The best order of 4 unequal inverse-square repellers in a linear harmonic trap

4 classical particles move on the x axis: 2 of kind A (charge q = 3, trap energy 1.5x²) and 2 of kind B (charge q = 4, trap energy 2x²). A pair at distance r adds qq′/r². Find the order in the ground state, and enclose its energy E₀.

Bounds, including the cost of other orders, are rounded outwards (lower ones down, upper ones up), and the closest rival's energy down and its slack up. Percentages come from the printed bounds.

Clusters first. Write each trap energy as kx²/2. The k total 14, so Lagrange's identity bounds the trap energy below by Σ_pairs kk′r²/28, and each pair can be minimized alone.
pair | number | energy | best r | minimum
AA | 1 | (9/28)r² + 9/r² | 2.3 | 3.4017
AB | 4 | (3/7)r² + 12/r² | 2.3 | 4.5356
BB | 1 | (4/7)r² + 16/r² | 2.3 | 6.0474
So E₀ ≥ 27.59. The sum of a triple's three such pair energies has the minimum (certified as below) ABA 15.000 (×2), ABB 18.328 (×2). Each pair lies in 2 triples, and dividing the total by 2 gives E₀ ≥ 33.32.

In a fixed order each pair energy is convex in x′ − x, so it lies above its tangent at trial positions, a constant force 2qq′/r³. The particles then decouple. With G the net force on one from the others, minimizing kx²/2 − Gx gives E ≥ E_trial − Σ (kx − G)²/(2k) for that whole order. Take ABBA at −2.4, −0.8, 0.8, 2.4. For each later particle, a row gives the distance, the pair energy and the force on that particle.
A₁ | 1.6, 4.6875, 5.859 | 3.2, 1.1719, 0.732 | 4.8, 0.3906, 0.163
B₂ | 1.6, 6.25, 7.813 | 3.2, 1.1719, 0.732
B₃ | 1.6, 4.6875, 5.859
particle | G | kx | slack
A₁ | −6.754 | −7.2 | 0.033
B₂ | −2.686 | −3.2 | 0.033
B₃ | 2.686 | 3.2 | 0.033
A₄ | 6.754 | 7.2 | 0.033
The rows' pair energies sum to 6.25 + 7.4219 + 4.6875, and the trap adds 19.8400. The minimum for ABBA is therefore in [38.06, 38.20].

trial for ABBA | lower | upper | gap/E₀
equal spacing 1.6 from −2.4, matched to the equilibrium | 38.06 | 38.20 | 0.37%
equilibrium rounded to 0.1 | 38.06 | 38.20 | 0.37%
equilibrium rounded to 0.01 | 38.16822 | 38.16903 | 0.0021%
equilibrium rounded to 0.001 | 38.1688309 | 38.1688391 | 2.1×10⁻⁵%
Measured from the final upper bound, the cluster bounds leave 28% and 13%.

The closest rival, AABB, taken at −2.42, −0.98, 0.46, 2.09, has the unbalanced forces −0.034, 0.101, −0.187, 0.12, so it can't go below its energy less its slack, 38.843 − 0.009 = 38.834. Certifying all 4 orders (up to reflection) at their equilibria, in interval arithmetic, took under 0.01 s.
rank | order | spacings | E, at least
1 | ABBA | 1.58, 1.56, 1.58 | 38.1688376
2 | AABB | 1.44, 1.44, 1.64 | 38.843
3 | ABAB | 1.57, 1.43, 1.51 | 38.899
4 | BAAB | 1.50, 1.31, 1.50 | 39.67
The first equilibrium's energy is at most 38.1688377. So 38.1688376 ≤ E₀ ≤ 38.1688377, and the ground state is ABBA. Any inequivalent order costs at least 0.67 more, about 1.8% of E₀.